Error bounds on the occupation of π₈ in acenaphthene

Acenaphthene, C₁₂H₁₀, has the SMILES c1cc2CCc3cccc(c1)c23, whose order numbers its heavy atoms. Its heavy atoms are held planar, with these (x, y, z) in Å and their images under x → −x and y → −y: C1 (0, 2.43, −1.32), C2 (0, 2.40, 0.10), C3 (0, 1.18, 0.74), C4 (0, 0.78, 2.21), C9 (0, −1.28, −2.09), C10 (0, 0, −1.46), C12 (0, 0, −0.05), H on C4 (0.88, 1.18, 2.73). The other hydrogens lie on the outer bisectors, with C–H = 1.09 Å. π means odd in x. Ĥ is the Coulomb Hamiltonian of 6 of its 14 valence π electrons (76 electrons in all are frozen) in 10 orbitals: π₅² π₆² π₇² of Hartree–Fock (RHF) in 6-31G, and the 7 virtual π combinations closest to the STO-3G space. Its rounded integrals define a finite-basis problem, not the continuum one. Energies are in mEh, with totals counted from E(RHF) = −460.092 Eh. The Fock levels are π₅ −370, π₆ −315 (22% on C12), π₇ −272 (18% each on C11 and C9), π₈ 175 (18% each on C3 and C6), π₉ 218 (22% on C10), π₁₀ 287, π₁₁ 374, π₁₂ 495 (20% on C10), π₁₃ 609 (44% on H) and π₁₄ 761 (45% on H). Percentages are uncertified weights of orbitals on atoms (all H together) and, below, of vectors in excitations i → a of the RHF determinant (only the largest are listed).

ψ is the lowest of 2510 ¹A₁ states (in C₂v), and A is the occupation of π₈, the number of electrons in that orbital. Operators are projected on these states. Enclose ⟨A⟩ in ψ from the means E, a and standard deviations σ, Δ of Ĥ, A in trial states φ: configuration interaction truncated by excitation rank. A sharp floor under the second level may be used. Bounds are rounded outwards. Widths are taken from the printed bounds; other table entries, intermediate steps and diagnostics use unrounded values.

As an exception, ratios quoted in the text come from the printed numbers. Bounds on sin θ are rounded up, and the worst-case cos θ down.

The one-electron matrix of A has the rounded eigenvalues 0 (×9), 1. Filling the unrounded ones from either end with 3 pairs gives A₋ = 0 ≤ A ≤ A₊ = 2. The determinant is an eigenstate of A, with Δ = 0, and its σ² = 211² is 14% π₆ π₇ → π₈ π₉, 13% π₅ π₇ → π₈ π₁₀ and 10% π₅ π₆ → π₉ π₁₀. The second ¹A₁ level (83% π₇ → π₈), rounded down, is β = 238. A verified Cholesky factorization of Ĥ − β plus a rank-one term proves that only ψ lies below it (this step needs the whole matrix, and is not timed below).

Write ψ = φ cos θ + χ sin θ, with χ ⊥ φ. Any admixture of levels above β adds to the spread of φ's energy, so (Temple, Eckart) tan θ ≤ σ/(β − E), which for CISD is 65.44/(238 + 50.2): at worst, sin θ = 0.2215 and cos θ = 0.9751. If B ⪰ 0 has mean b in φ, Cauchy–Schwarz gives ⟨B⟩ ≥ ⟨ψ|B|φ⟩²/b ≥ (b cos θ − Δ sin θ)²/b for a positive bracket (Weinhold). Here a = 0.046 and Δ = 0.2567. For B = A the bracket is 0.046×0.9751 − 0.2567×0.2215 = −0.012, which adds nothing to A₋. For B = 2 − A the bracket is 1.954×0.9751 − 0.2567×0.2215 = 1.848, so ⟨A⟩ ≤ 2 − 1.848²/1.954 ≈ 0.26.

The same steps for each trial state, with the milliseconds taken to find it, give:
φ | dimension | ms | E | σ | a | Δ | sin θ ≤ | lower | upper
RHF | 1 | <0.1 | 0.0 | 211 | 0.000 | 0 | 0.664 | A₋ | 0.88
CISD | 133 | 0.9 | −50.2 | 65.4 | 0.046 | 0.257 | 0.222 | A₋ | 0.26
CISDT | 600 | 18 | −51.3 | 52.7 | 0.049 | 0.262 | 0.180 | A₋ | 0.21
CISDTQ | 1518 | 340 | −53.1 | 9.62 | 0.054 | 0.278 | 0.0331 | 0.037 | 0.075
CISDTQ5 | 2256 | 1100 | −53.1 | 5.67 | 0.054 | 0.278 | 0.0195 | 0.043 | 0.066

The width at CISDTQ5 is 42% of 0.0543, the distance from RHF's 0 to the uncertified true 0.0543.

Diagonalization (uncertified) gives E₀ = −53.10 and ⟨A⟩ = 0.0543, and locates the slack. For some of the trial states, the table compares the bound on sin θ that an exact E₀ would allow with the true value, and then shows what the error χ is made of and how much it changes ⟨A⟩:
φ | E − E₀ | Eckart's √((E − E₀)/(β − E₀)) | true sin θ | χ | cosine of χ and (A − a)φ | linear term, sin 2θ ⟨χ, Aφ⟩ | ⟨A⟩ − a
CISD | 2.9 | 0.100 | 0.048 | 54% quadruples | 0.23 | 0.0056 | 0.0082
CISDT | 1.8 | 0.080 | 0.037 | 91% quadruples | 0.20 | 0.0039 | 0.0057
CISDTQ | 0.039 | 0.012 | 0.0042 | 64% 5-fold excitations | 0.062 | 0.00014 | 0.00017
CISDTQ5 | 0.014 | 0.0069 | 0.0024 | 97% 6-fold excitations | 0.040 | 5.5×10⁻⁵ | 6.6×10⁻⁵

At CISDT, the bound on sin θ is 4.9 times the truth: it allows for an error only 291 above E₀, while the root-mean-square excitation is 1430. For CISDT, (A − a)φ is 95% doubles and χ mainly quadruples, and taking the two as parallel overstates the linear term 5.0-fold.

With CISDTQ5's sin θ ≤ 0.0195, other observables are bounded too:
observable | range | RHF | a | Δ | lower | upper
spatial extent, Σr² over the 6 active electrons, about the centre of nuclear charge (in a₀²) | [57, 187] | 118 | 117.7 | 14.2 | 117.0 | 118.3
dipole moment μ_z, Σqz over all charges q, about the centre of nuclear charge (in D) | [−70, 34] | 0.93 | 0.91 | 7.49 | 0.59 | 1.22